Sharing out the kinetic energy in LiH₂⁴⁺ as a bent triatomic

Nuclei 1–3, of charges 3, 1, 1, are fixed in the xy plane with R₁₂ = 1, R₂₃ = 1 and an angle of 45° at 2, which the x axis bisects. An electron in ℝ³, at distances r₁, r₂, r₃ from them, has H = −½Δ − 3/r₁ − 1/r₂ − 1/r₃ in atomic units. How well do fragments of fewer than 3 nuclei bound its ground energy E from below?

Bounds are rounded outwards (lower ones down, upper ones up). Gaps, and the percentages of them closed, come from the printed bounds.

The point group is Cs, and no two sites are equivalent. The distances are
site | to 1 | to 2 | to 3
1 | 0 | 1 | 0.765
2 | 1 | 0 | 1
3 | 0.765 | 1 | 0

If H is an average of Hamiltonians with charges on fewer sites, E is at least the average of their ground energies, since H's ground state is a trial state for each of these fragments. Single atoms do best with charge 5 each and the weights 3/5, 1/5 and 1/5, which gives E ≥ −12.5. For more sites, a search with linear programs picks weights, and charges in steps of 0.5. Pairs are certified in spheroidal coordinates.

With all pairs:
−½Δ − 3/r₁ − 2/r₂ (sites 1 apart) ≥ −6.651, weight 1/2
−½Δ − 3/r₁ − 2/r₃ (sites 0.765 apart) ≥ −7.340, weight 1/2
The charges add up: (1/2)(3) + (1/2)(3) = 3 on {1}; (1/2)(2) = 1 on {2}; (1/2)(2) = 1 on {3}. So E ≥ −(1/2)(6.651) − (1/2)(7.340) ≥ −6.996.

All 3 nuclei together, with 12 Sturmian shells each, give −6.869 ≤ E ≤ −6.851 in 1.8 s. Gaps are measured from −6.851.
fragments | site sets tried | lower | gap/(−E) | previous gap closed | time
atoms | 3 | −12.5 | 82% | – | –
all pairs | 3 | −6.996 | 2.1% | 97% | 0.4 s

By weight, the chosen pairs are 0.883 apart, against 0.922 over all 3 pairs. Searching again without one pair takes −6.996 to −9.116 for {1,2} and −9.010 for {1,3}. The pair bound lets each fragment choose its own state, with these uncertified moments:
state | ⟨−½Δ⟩ | ⟨1/r⟩ at 1 | ⟨1/r⟩ at 2 | ⟨1/r⟩ at 3
{1,2}, charges 3, 2 | 4.30 | 2.83 | 1.24 | –
{1,3}, charges 3, 2 | 4.58 | 2.86 | – | 1.67
all 3 | 4.6 | 2.98 | 1.07 | 1.41

The nuclei repel by at least 7.919, so the −6.996 from all pairs, unlike the atoms' bound, puts this geometry above −4.5, the energy of Li²⁺ and 2 distant bare nuclei.